Ising model on the spinel cation lattice, with J₁, J₂, J₃, J₅′ and h

The infinite spinel cation lattice has sites (1,1,−3), (3,−1,−1) of type A and (0,0,0), (2,2,0), (2,0,2), (0,2,2) of type B, repeated with periods (4,4,0), (4,0,4) and (0,4,4), with metric R² = x² + y² + z². Each site has a spin σ = ±1, and H = Σ J σᵢσⱼ − Σ h σᵢ, counting each pair once, with couplings labelled by symmetry class.

class | R² | example | pairs per site
1 | 8 | (0,0,0) to (2,2,0), B–B | 2
2 | 11 | (−3,1,1) to (0,0,0), A–B | 4
3 | 12 | (−1,3,−1) to (−3,1,1), A–A | 2/3
5′ | 27 | (3,3,3) to (0,0,0), A–B, Δz = ±3 | 4/3

Bound the ground-state energy per site, E₀, for (J₁, J₂, J₃, J₅′, h) = (5, 5, 2, 2, 3), (4, 1, 3, 1, 1), (3, 1, −1, 1, 1), (−4, −1, −1, 1, 1), (4, 2, −3, −1, 7) and (10, 3, 2, 3, 5).

With spatial averages M = ⟨σ⟩ and C = ⟨σᵢσⱼ⟩, the energy per site is E = 2J₁C₁ + 4J₂C₂ + (2/3)J₃C₃ + (4/3)J₅′C₅′ − (1/3)hM_A − (2/3)hM_B. An inequality that holds in every state of a small cluster can be averaged over all the cluster's symmetry images. That makes it a linear constraint on these moments in any configuration, periodic or not. Below, a, b, c, … are the values on a cluster's sites, in order, and brackets give the classes of their pairs. Each step adds a constraint that the last optimum violates, and minimizes E again. The steps were picked from a wider search, with the final certificate known.

For (5, 5, 2, 2, 3), E = −M_A − 2M_B + 10C₁ + 20C₂ + (4/3)C₃ + (8/3)C₅′. Term by term, E ≥ −37 at the moments (M_A, M_B, C₁, C₂, C₃, C₅′) = (1, 1, −1, −1, −1, −1).
On the pair a (0,0,0), b (−3,1,1) [types BA; in class 2], L₁ = ⟨(1−a)(1−b)⟩ = 1 − M_A − M_B + C₂ ≥ 0. It was −2 at the last optimum; now linear programming gives E ≥ −35 at (−1, 1, −1, −1, −1, −1).
On (0,0,0), (2,2,0) [types BB; in class 1], L₂ = ⟨(1−a)(1−b)⟩ = 1 − 2M_B + C₁ ≥ 0. It was −2; now E ≥ −34 at (0, 0, −1, −1, −1, −1).
On the triangle a (0,0,0), b (−3,1,1), c (0,2,2) [types BAB; ac in class 1; ab, bc in 2], ⟨(a+b+c)²⟩ = 3 + 2C₁ + 4C₂ ≥ 1, as the sum is odd, so L₃ = 1 + C₁ + 2C₂ ≥ 0. It was −2; now E ≥ −15 at (1, 0, −1, 0, −1, −1).
On (−1,3,−1), (−3,1,1) [types AA; in class 3], L₄ = ⟨(1−a)(1−b)⟩ = 1 − 2M_A + C₃ ≥ 0. It was −2, but (0, 1/2, 0, −1/2, −1, −1) still reaches −15.
On (−1,3,−1), (0,0,0), (−3,1,1) [types ABA; ab, bc in 2; ac in 3], (a+b+c)² ≥ 1 gives L₅ = 1 + 2C₂ + C₃ ≥ 0. It was −1; now E ≥ −127/9 at (1/3, 1/3, −1/3, −1/3, −1/3, −1).
On (0,0,0), (2,2,0), (−1,−1,3) [types BBA; ab in 1; ac in 2; bc in 5′], (a+b+c)² ≥ 1 gives L₆ = 1 + C₁ + C₂ + C₅′ ≥ 0. It was −2/3; now E ≥ −37/3 at (1/3, 1/3, −1/3, −1/3, −1/3, −1/3).
The certificate is E + 37/3 = L₁ + (1/2)L₂ + (41/6)L₃ + (4/3)L₅ + (8/3)L₆, in which no term is negative. From above, a search of periodic cells suggests σ = −1 on type A and σ = +1 on type B. Per cell 0 of 12, 24 of 24, 0 of 4 and 8 of 8 pairs are antiparallel, and the moments are (−1, 1, 1, −1, 1, −1), so E₀ = −37/3.
Relative to the ordering energy (a uniformly random configuration’s energy minus this one’s), 37/3, the gap went 200%, 184%, 176%, 22%, 22%, 14%, 0, and dropping one constraint reopens it to 16% (L₁), 8.1% (L₂), 111% (L₃), 22% (L₅) or 14% (L₆).

For (4, 1, 3, 1, 1), E = −(1/3)M_A − (2/3)M_B + 8C₁ + 4C₂ + 2C₃ + (4/3)C₅′. With L₁ to L₆, E ≥ −10 at (0, 0, −1, 0, −1, 0).
On (0,0,0), (2,2,0), (2,0,2) [types BBB; all pairs in class 1], (a+b+c)² ≥ 1 gives L₇ = 1 + 3C₁ ≥ 0. It was −2; now E ≥ −52/9 at (0, 1/3, −1/3, 0, −1, −2/3).
On the regular tetrahedron a (0,0,0), b (2,2,0), c (2,0,2), d (0,2,2) [types BBBB; all pairs in class 1], ⟨(a+b+c+d−1)²⟩ = 5 − 8M_B + 12C₁ ≥ 1, so L₈ = 1 − 2M_B + 3C₁ ≥ 0. It was −2/3; now E ≥ −50/9 at (0, 0, −1/3, 0, −1, −2/3).
On a (3,−1,−1), b (0,0,0), c (3,3,3), d (5,1,1) [types ABAA; ab in 2; cd, da in 3; bc in 5′], one of a = b, b ≠ c, c ≠ d, d ≠ a must fail. Their failure rates obey (1 − C₂)/2 + (1 + C₅′)/2 + 2(1 + C₃)/2 ≥ 1, or L₉ = 2 − C₂ + 2C₃ + C₅′ ≥ 0. It was −2/3; now E ≥ −49/9 at (1/9, 0, −1/3, −1/9, −7/9, −5/9).
On a (3,−1,−1), b (0,0,0), c (2,2,0), d (2,0,2), e (0,2,2) [types ABBBB; bc, bd, be, cd, ce, de in 1; ab, ac, ad in 2; ae in 5′], ⟨(a+b+c+d+e)²⟩ = 5 + 12C₁ + 6C₂ + 2C₅′ ≥ 1, so L₁₀ = 2 + 6C₁ + 3C₂ + C₅′ ≥ 0. It was −8/9; now E ≥ −14/3 at (0, 0, −1/3, 0, −1, 0).
The certificate is E + 14/3 = (1/6)L₄ + (1/3)L₅ + (1/3)L₈ + (1/6)L₉ + (7/6)L₁₀ + (7/6)(1 + C₃). Take σ = −1 only where z ≡ 0, 3 mod 4 (6-site cell). Per cell 8 of 12, 12 of 24, 4 of 4 and 4 of 8 pairs are antiparallel, which matches the optimum, so E₀ = −14/3.
Relative to the ordering energy, 14/3, the gap went 114%, 24%, 19%, 17%, 0, and dropping one constraint reopens it to 7.1% (L₄), 7.1% (L₅), 4.8% (L₈), 2.9% (L₉) or 17% (L₁₀). For general couplings the multipliers are h/6 on L₄, (6J₂ + 2J₅′ + h − 2J₁)/3 on L₅, h/3 on L₈, (8J₅′ + h − 2J₁)/6 on L₉, (2J₁ − h)/6 on L₁₀ and (8J₁ − 12J₂ + 4J₃ − 20J₅′ − 5h)/6 on (1 + C₃). Varying J₅′ alone, the proof holds for 7/8 ≤ J₅′ ≤ 27/20.

For (3, 1, −1, 1, 1), E = −(1/3)M_A − (2/3)M_B + 6C₁ + 4C₂ − (2/3)C₃ + (4/3)C₅′. With L₁ to L₁₀, E ≥ −11/3 at (0, 1/2, 0, −1/2, 1, −1/2).
On the tetrahedron a (3,−1,−1), b (0,0,0), c (2,2,0), d (2,0,2) [types ABBB; bc, bd, cd in 1; ab, ac, ad in 2], ⟨(a+b+c+d−1)²⟩ = 5 − 2M_A − 6M_B + 6C₁ + 6C₂ ≥ 1, so L₁₁ = 2 − M_A − 3M_B + 3C₁ + 3C₂ ≥ 0. It was −1; now E ≥ −7/2 at (1/2, 0, 0, −1/2, 1, −1/2).
On the sites of L₁₀, ⟨(2a+b+c+d+e−1)²⟩ = 9 − 4M_A − 8M_B + 12C₁ + 12C₂ + 4C₅′ ≥ 1, so L₁₂ = 2 − M_A − 2M_B + 3C₁ + 3C₂ + C₅′ ≥ 0. It was −1/2; now E ≥ −10/3 at (1, −1/2, 0, −1/2, 1, −1/2).
The certificate is E + 10/3 = (1/4)L₃ + (1/4)L₆ + (3/4)L₁₀ + (1/3)L₁₂ + (2/3)(1 − C₃). Take σ = −1 only where x − y − z ≡ 0 mod 8 (6-site cell). Per cell 6 of 12, 18 of 24, 0 of 4 and 6 of 8 pairs are antiparallel, which matches the optimum, so E₀ = −10/3.
Relative to the ordering energy, 10/3, the gap went 10%, 5.0%, 0, and dropping one constraint reopens it to 6.0% (L₃), 3.3% (L₆), 30% (L₁₀) or 5.0% (L₁₂). For general couplings the multipliers are 0 on L₁, (10J₂ − 2J₁ − 2J₅′ − h)/4 on L₃, (2J₂ + 6J₅′ − 2J₁ − h)/4 on L₆, (6J₁ − 6J₂ − 2J₅′ − h)/12 on L₁₀, h/3 on L₁₂ and −2J₃/3 on (1 − C₃). Varying J₃ alone, the proof holds for J₃ ≤ 0.

For (−4, −1, −1, 1, 1), E = −(1/3)M_A − (2/3)M_B − 8C₁ − 4C₂ − (2/3)C₃ + (4/3)C₅′. With L₁ to L₁₂, E ≥ −15 at (1, 1, 1, 1, 1, −1).
On (0,0,0), (3,3,3) [types BA; in class 5′], L₁₃ = ⟨(1−a)(1−b)⟩ = 1 − M_A − M_B + C₅′ ≥ 0. It was −2; now E ≥ −43/3 at (−1, 1, 1, 1, 1, −1).
On the sites of L₁, L₁₄ = ⟨(1−a)(1+b)⟩ = 1 + M_A − M_B − C₂ ≥ 0. It was −2; now E ≥ −14 at (0, 0, 1, 1, 1, −1).
On the sites of L₆, (b+c−a)² ≥ 1 gives L₁₅ = 1 − C₁ − C₂ + C₅′ ≥ 0. It was −2; now E ≥ −37/3 at (1, 1, 1, 1, 1, 1).
The certificate is E + 37/3 = (1/2)L₁₃ + (1/6)L₁₄ + (5/6)L₁₅ + (43/6)(1 − C₁) + 3(1 − C₂) + (2/3)(1 − C₃). Take σ = +1 everywhere. Per cell 0 of 12, 0 of 24, 0 of 4 and 0 of 8 pairs are antiparallel, which matches the optimum, so E₀ = −37/3.
Relative to the ordering energy, 37/3, the gap went 22%, 16%, 14%, 0, and dropping one constraint reopens it to 14% (L₁₅). Dropping just L₁₃ or L₁₄ costs nothing. As C₅′ = 1 + L₁₅ − (1 − C₁) − (1 − C₂), and C₅′ ≤ 1 always, any configuration within ε of E₀ has 1 − (1/3)ε ≤ C₅′ ≤ 1.

For (4, 2, −3, −1, 7), E = −(7/3)M_A − (14/3)M_B + 8C₁ + 8C₂ − 2C₃ − (4/3)C₅′. With L₁ to L₁₅, E ≥ −85/9 at (1, −1/3, −1/3, −1/3, 1, 1).
On the sites of L₁₃, L₁₆ = ⟨(1+a)(1−b)⟩ = 1 − M_A + M_B − C₅′ ≥ 0. It was −4/3; now E ≥ −26/3 at (0, 0, −1/3, −1/3, 1, 1).
On (3,−1,−1), (0,0,0), (3,3,3) [types ABA; ab in 2; bc in 5′; ac in a further class 6, with R² = 32], (a+b−c)² ≥ 1 gives 1 + C₂ − C₅′ − C₆ ≥ 0. On the centred tetrahedron a (5,−3,−3), b (1,1,−3), c (3,−1,−1), d (1,−3,1), e (5,1,1) [types AAAAA; ac, bc, cd, ce in 3; ab, ad, ae, bd, be, de in 6], ⟨(a+b−2c+d+e−1)²⟩ = 9 − 4M_A − 16C₃ + 12C₆ ≥ 1, so 2 − M_A − 4C₃ + 3C₆ ≥ 0. Adding these two with weights 3 and 1 cancels C₆ and leaves L₁₇ = 5 − M_A + 3C₂ − 4C₃ − 3C₅′ ≥ 0. It was −3; now E ≥ −43/6 at (0, 0, −1/3, −1/3, 1/4, 1).
On (3,−1,−1), (0,0,0), (3,3,3) [types ABA; ab in 2; bc in 5′; ac in 6], (a+b−c)² ≥ 1 gives 1 + C₂ − C₅′ − C₆ ≥ 0. On the centred tetrahedron a (5,−3,−3), b (1,1,−3), c (3,−1,−1), d (1,−3,1), e (5,1,1) [types AAAAA; ac, bc, cd, ce in 3; ab, ad, ae, bd, be, de in 6], ⟨(a+b−c+d+e)²⟩ = 5 − 8C₃ + 12C₆ ≥ 1, so 1 − 2C₃ + 3C₆ ≥ 0. Adding these two with weights 3 and 1 cancels C₆ and leaves L₁₈ = 4 + 3C₂ − 2C₃ − 3C₅′ ≥ 0. It was −1/2; now E ≥ −107/15 at (1/5, 0, −1/3, −4/15, 2/5, 4/5).
The certificate is E + 107/15 = (1/45)L₈ + (23/45)L₁₀ + (73/45)L₁₁ + (11/45)L₁₆ + (7/15)L₁₇ + (1/15)L₁₈. Take σ = −1 only where z ≡ 0 mod 4 (6-site cell). Per cell 8 of 12, 12 of 24, 0 of 4 and 4 of 8 pairs are antiparallel, and the moments are (1, 0, −1/3, 0, 1, 0), so −107/15 ≤ E₀ ≤ −7. The gap, (1/15)·2 = 2/15, comes from L₁₈ = 2. The search did not close it.
Relative to the ordering energy, 7, the gap went 35%, 24%, 2.4%, 1.9%, and dropping one constraint widens it to 6.7% (L₁₀), 19% (L₁₁), 4.1% (L₁₆), 13% (L₁₇) or 2.4% (L₁₈). Dropping just L₈ costs nothing.

For (10, 3, 2, 3, 5), E = −(5/3)M_A − (10/3)M_B + 20C₁ + 12C₂ + (4/3)C₃ + 4C₅′. With L₁ to L₁₈, E ≥ −83/9 at (1/9, 2/9, −5/27, −1/9, −7/9, −5/9).
On a (−1,3,−1), b (0,0,0), c (2,2,0), d (−3,1,1), e (2,0,2), f (0,2,2), g (−1,−1,3) [types ABBABBA], add these lines, whose means follow the arrows:
  bc + be + bf + ce + cf + ef → 6C₁
  ab + af + bd + bg + df + fg → 6C₂
  ad + dg → 2C₃
  ae + cg → 2C₅′
Over 2⁷ states the least sum is −4, so L₁₉ = 2 + 3C₁ + 3C₂ + C₃ + C₅′ ≥ 0. It was −2/9; now E ≥ −9 at (1/5, 1/5, −1/5, −1/5, −3/5, −1/5).
On a (3,−1,−1), b (−1,3,−1), c (0,0,0), d (2,2,0), e (1,−3,1), f (−3,1,1), g (2,0,2), k (0,2,2) [types AABBAABB], add:
  −(e + f) − 3(a + b) → −8M_A
  −2(c + d) − 4(g + k) → −12M_B
  6gk + 4(cg + ck + dg + dk) + 2cd → 24C₁
  4(ag + bk) + 3(ac + bc) + 2(ad + bd + eg + fk) + ce + cf → 24C₂
  2(ae + bf) → 4C₃
  4(ak + bg) → 8C₅′
  2ab − 2ef → 0, in class 6
Over 2⁸ states the least sum is −16, so L₂₀ = 4 − 2M_A − 3M_B + 6C₁ + 6C₂ + C₃ + 2C₅′ ≥ 0. It was −2/5; now E ≥ −61/7 at (1/7, 1/7, −5/21, −1/7, −5/7, −1/7).
The certificate is E + 61/7 = (5/42)L₄ + (25/42)L₈ + (29/14)L₁₀ + (1/2)L₁₉ + (5/7)L₂₀. Take σ = −1 only at (1,1,−11), (2,2,−8), (1,5,−7), (0,2,−6), (1,1,−3), (0,−2,−2), (−2,0,−2), (2,0,2), (0,2,2), (3,3,3), (0,−2,6), (−1,3,7), (2,2,8), (3,3,11), (−2,2,12), (0,4,12), (0,0,16), (2,2,16), with periods (4,4,0), (4,−4,0), (4,0,28) (42-site cell). Per cell 52 of 84, 88 of 168, 24 of 28 and 40 of 56 pairs are antiparallel, and the moments are (1/7, 1/7, −5/21, −1/21, −5/7, −3/7), so E₀ = −61/7.
Relative to the ordering energy, 61/7, the gap went 5.8%, 3.3%, 0, and dropping one constraint reopens it to 1.4% (L₄), 4.6% (L₈), 26% (L₁₀), 0.82% (L₁₉) or 3.3% (L₂₀). The simpler choice of σ = −1 only at (2,0,−6), (−10,−2,0), (0,0,0), (2,10,0), (1,5,1), (1,13,1), (0,−6,2), (−14,0,2), (0,2,2), (−9,−1,3), (−1,−1,3), with periods (4,0,4), (0,4,4), (8,12,−12) (24-site cell) has moments (0, 1/8, −1/4, −1/24, −3/4, −3/8), so the certificate's nonzero terms are L₄ = 1/4 and L₂₀ = 3/8, and it lies (5/42)·(1/4) + (5/7)·(3/8) = 25/84 above the lower bound.

The searches whose results were kept took 1 s.